Zero-range trimers of one atom each of ⁸⁸Sr, ⁴⁰K and ⁶Li

One atom each of ⁸⁸Sr, ⁴⁰K and ⁶Li are at rest in the continuum, with orbital angular momentum L = 0. Units are such that ħ²/2m = 3/44, 3/20 and 1. The ⁸⁸Sr–⁴⁰K, ⁸⁸Sr–⁶Li and ⁴⁰K–⁶Li pairs have zero-range s-wave forces, which act only while the third particle's wave number q is below Λ = 1. The scattering length is a₁ = −50, −100, −3000, ∞, 5000, 100 or 20 for the first, with a₂ = 200 and a₃ = −50. Enclose the trimers' energies E = −B.

Bounds and ranges are rounded outwards (lower ends down, upper ends up), with λ and each entry of Schur's maximum rounded up. Percentage excesses come from the printed bounds.

Counting levels. Below the dimer threshold, the number of levels under −B equals the number of eigenvalues above 1 of the Skorniakov–Ter-Martirosian kernel K(q, q′) on 0 < q < Λ (Birman–Schwinger). With k = ħ²/2m, a pair ij and its spectator l have kinetic energy κp² + νq², where κ = kᵢ + kⱼ and ν = kₗ + kᵢkⱼ/κ, and d(q) is the pair's inverse scattering amplitude. Passing a particle k from a pair κ to a pair κ′ contributes w/(π sin φ) times the Legendre function Q₀(z) = artanh(1/z), where sin φ = k/√(κκ′) and w counts the exchanges:
⁸⁸Sr–⁴⁰K has κ = 12/55 and ν = 67/64, so d₁(q) = √(4.798q² + (55/12)B) − 1/a₁;
⁸⁸Sr–⁶Li has κ = 47/44 and ν ≈ 0.2138, so d₂(q) = √(0.2002q² + (44/47)B) − 1/a₂;
⁴⁰K–⁶Li has κ = 23/20 and ν ≈ 0.1986, so d₃(q) = √(0.1727q² + (20/23)B) − 1/a₃;
w = 1 and sin φ ≈ 0.1412 give K₁₂ ≈ 2.254 Q₀[((47/44)q² + (12/55)q′² + B)/((3/22)qq′)]/√(d₁(q) d₂(q′));
w = 1 and sin φ ≈ 0.2995 give K₁₃ ≈ 1.063 Q₀[((23/20)q² + (12/55)q′² + B)/((3/10)qq′)]/√(d₁(q) d₃(q′));
w = 1 and sin φ ≈ 0.9023 give K₂₃ ≈ 0.3528 Q₀[((23/20)q² + (47/44)q′² + B)/(2qq′)]/√(d₂(q) d₃(q′)).
K is symmetric, and its other blocks vanish. These decimals are rounded, and everything is calculated from the unrounded κ, ν and sin φ.

Scale invariance. At B = 1/a = 0 and without the cut-off, each block multiplies q^(is − 1/2) by 2w sinh(φs)/[s sin 2φ cosh(πs/2)], with q measured in units of √κ. At s = 0 these form the matrix [0, 1.0135, 1.0644; 1.0135, 0, 2.8915; 1.0644, 2.8915, 0], whose top eigenvalue is at most λ = 3.508. It falls to 1 at s₀ ∈ [1.43019, 1.43020], so when every a is infinite there is an Efimov tower, with energy ratios tending to exp(2π/s₀) ≈ 80.90. Since Q₀ is positive and falls as B grows, Schur's test rules out levels below −B if d(q) ≥ λq√(ν/κ) for all q < Λ. Take a₁ = ∞, where the threshold is at B ≈ 2.670×10⁻⁵. The worst q is Λ, so B ≤ max of κ(λΛ√(ν/κ) + 1/a)² − νΛ², that is of 11.9, 2.44 and 2.18.

Sharper tests. A trace of K² or K⁴ below 1 also excludes levels. For two-sided bounds, K is interpolated at n Gauss points on each of about 9 panels (more at shallower depths). Analyticity bounds the error in the Hilbert–Schmidt norm by a δ ∝ 3⁻ⁿ, and no eigenvalue moves by more. For the lowest level:
test | B ≥ | B ≤ | its excess over the best lower bound | time
Schur's test | – | 11.9 | 24038% | <0.01 s
tr K² < 1 | – | 0.0968 | 96% | 0.3 s
tr K⁴ < 1 | – | 0.0640 | 30% | 0.2 s
n = 7, δ ≈ 0.087 | 0.027 | 0.067 | 36% | 0.4 s
n = 10, δ ≈ 0.0032 | 0.0487 | 0.0499 | 1.2% | 0.4 s
n = 14, δ ≈ 4.0×10⁻⁵ | 0.049292 | 0.049307 | 0.014% | 0.5 s
n = 19, δ ≈ 1.6×10⁻⁷ | 0.04929986 | 0.04930000 | 0.00028% | 0.7 s
At that level K's largest eigenvalues in size are about 1.000, −0.840, 0.180, −0.168 and −0.164; all but the 1 are slack in the traces. The leading eigenvector is 14% ⁸⁸Sr–⁴⁰K, 43% ⁸⁸Sr–⁶Li and 43% ⁴⁰K–⁶Li. As the depth below threshold shrinks, the three highest eigenvalues rise (uncertified; the trace runs over all, unrounded):
depth | first | second | third | tr K²
5 | 0.0204 | 8.9×10⁻⁵ | 5.8×10⁻⁷ | 0.0007340
0.5 | 0.2555 | 0.0145 | 0.00126 | 0.1139
0.05 | 0.9946 | 0.1781 | 0.0453 | 1.777
0.005 | 1.738 | 0.5441 | 0.1985 | 5.828
0.0005 | 2.185 | 0.9370 | 0.4140 | 10.15
5×10⁻⁶ | 2.508 | 1.421 | 0.7617 | 15.85
5×10⁻⁸ | 2.561 | 1.532 | 0.8471 | 17.36

The spectrum, with n = 19 (14 for the last column) and up to five levels. Depths are measured from the threshold.
a₁ | threshold B | depths of the levels | any other is shallower than
−50 | 2.670×10⁻⁵ | [0.04886, 0.04887]; [0.0002955, 0.0002956] | 3×10⁻⁹
−100 | 2.670×10⁻⁵ | [0.04906, 0.04907]; [0.0003111, 0.0003112] | 3×10⁻⁹
−3000 | 2.670×10⁻⁵ | [0.04926, 0.04927]; [0.0003294, 0.0003295] | 3×10⁻⁹
∞ | 2.670×10⁻⁵ | [0.04927, 0.04928]; [0.0003301, 0.0003302] | 3×10⁻⁹
5000 | 2.670×10⁻⁵ | [0.04927, 0.04928]; [0.0003305, 0.0003306] | 3×10⁻⁹
100 | 2.670×10⁻⁵ | [0.04948, 0.04949]; [0.0003539, 0.0003540] | 3×10⁻⁹
20 | 0.0005455 | [0.04984, 0.04985]; [6.266×10⁻⁵, 6.268×10⁻⁵] | 5×10⁻⁸